Enclosing the natural occupation numbers of quartet NaGe

NaGe has a bond of 2.74 Å, with z pointing from Na to Ge. Ĥ is the Coulomb Hamiltonian of 5 electrons (38 more are frozen) in 8 orbitals: 10σ² 11σ¹ 5π² of Hartree–Fock (ROHF) in cc-pVTZ, and the 4 virtual combinations closest to the ANO-RCC-MB space. Its rounded integrals define a finite-basis problem, not the continuum one. Energies are in mEh, with totals counted from E(ROHF) = −2237.251 Eh. The spin-averaged Fock levels are 10σ −496 (84% on Ge), 11σ −82 (84% on Ge), 5π −57 (91% on Ge), 12σ 10 (93% on Na), 6π 71 (91% on Na) and 13σ 152 (75% on Na). Percentages are uncertified weights of orbitals on atoms and, below, of vectors in excitations i → a of the ROHF determinant (only the largest are listed).

ψ is the lowest of 144 ⁴A₂ states (in C₂v), and n₁ ≥ … ≥ n₈ are the eigenvalues of its spin-summed one-electron density matrix. Given sharp floors L under its energy and β under the next level, bound them from the energies E and occupations of trial states φ: configuration interaction truncated by excitation rank. Bounds are rounded outwards. Widths are taken from the printed bounds; other table entries, intermediate steps and diagnostics use unrounded values.

As an exception, sums of occupations come from their rounded bounds. The margin (±) from Weyl's inequality is rounded up.

The second ⁴A₂ level (85% 11σ → 12σ), rounded down, is β = 84. A verified Cholesky factorization of Ĥ − β plus a rank-one term proves that only ψ lies below it (this step needs the whole matrix, and is not timed below). A converged Temple bound gives L ≈ −8.8532. By Eckart, the angle between φ and ψ has sin²θ ≤ (E − L)/(β − L). Half of any orbital's occupation is a probability, sin²α, and no measurement separates two states by more than their angle, so α moves by at most θ. By min–max this holds for each n_k.

CISD lies 0.28178 above L, so θ ≤ arcsin √(0.28178/92.853) ≈ 0.05512. Its n₅ = 0.0117 has α = 0.0767, so ψ's lies between 2 sin²(0.0767 − θ) and 2 sin²(0.0767 + θ), in [0.0009, 0.0346]. Its n₁ = 1.9843 has α = 1.4820, so ψ's lies between 2 sin²(1.4820 − θ) and 2 sin²(1.4820 + θ), in [1.958, 1.998]. Weyl's inequality with the trace distance gives only n₅ = 0.0117 ± 0.111, which does not even prove it positive. The last column divides by the uncertified true n₅ = 0.0130.
φ | dimension | ms to find φ | E − L | θ ≤ | true θ (uncertified) | n₁ of φ | of ψ | n₅ of φ | of ψ | width/n₅
ROHF | 1 | <0.1 | 8.85 | 0.314 | 0.15 | 2 | [1.809, 2] | 0 | [0, 0.191] | 15
CIS | 14 | 0.2 | 7.71 | 0.293 | 0.14 | 1.9972 | [1.790, 2] | 0.0027 | [0, 0.209] | 16
CISD | 59 | 0.2 | 0.282 | 0.0552 | 0.020 | 1.9843 | [1.958, 1.998] | 0.0117 | [0.0009, 0.0346] | 2.6
CISDT | 116 | 0.8 | 0.00251 | 0.00520 | 0.0013 | 1.9835 | [1.9815, 1.9853] | 0.0130 | [0.0113, 0.0147] | 0.26
CISDTQ | 142 | 0.9 | 0.000140 | 0.00123 | 0.00026 | 1.9835 | [1.98300, 1.98390] | 0.0130 | [0.01259, 0.01339] | 0.062

With CISDTQ's θ ≤ 0.00123:
occupation | φ's natural orbital | in φ | α | in ψ
n₁ | 100% 10σ | 1.9835 | 1.4797 | [1.98300, 1.98390]
n₂, n₃ | 100% 5π | 0.9959 | 0.7834 | [0.9934, 0.9985]
n₄ | 100% 11σ | 0.9954 | 0.7831 | [0.9929, 0.9979]
n₅ | 52% 13σ | 0.0130 | 0.0807 | [0.01259, 0.01339]
n₆, n₇ | 100% 6π | 0.0072 | 0.0600 | [0.00690, 0.00750]
n₈ | 53% 12σ | 0.0019 | 0.0304 | [0.00170, 0.00201]

The weak occupations, from n₅ on, add up to [0.0280, 0.0304], while 5 less the others gives [0.021, 0.038]. Between 0.02 and 1.98, a common rule for choosing active orbitals, lie n₂ to n₄, and provably no others. Lowering L by 0.1 would widen n₅ to [0.004, 0.026], by 1 to [0, 0.068] and by 10 to [0, 0.301].

Varying Na–Ge, with new orbitals, CISDTQ gives:
Na–Ge | E − L | β − L | θ ≤ | n₁ of φ | of ψ | n₅ of φ | of ψ
2.40 Å | 0.000190 | 102 | 0.00136 | 1.9845 (10σ) | [1.98403, 1.98499] | 0.0104 (12σ) | [0.00997, 0.01076]
2.74 Å | 0.000140 | 93 | 0.00123 | 1.9835 (10σ) | [1.98300, 1.98390] | 0.0130 (13σ) | [0.01259, 0.01339]
3.20 Å | 9.78×10⁻⁵ | 76 | 0.00114 | 1.9816 (10σ) | [1.98120, 1.98208] | 0.0188 (13σ) | [0.01837, 0.01925]
3.70 Å | 6.80×10⁻⁵ | 58 | 0.00108 | 1.9783 (10σ) | [1.97783, 1.97873] | 0.0279 (13σ) | [0.0274, 0.0285]

So n₅ rises at each step from 2.40 Å to 3.70 Å.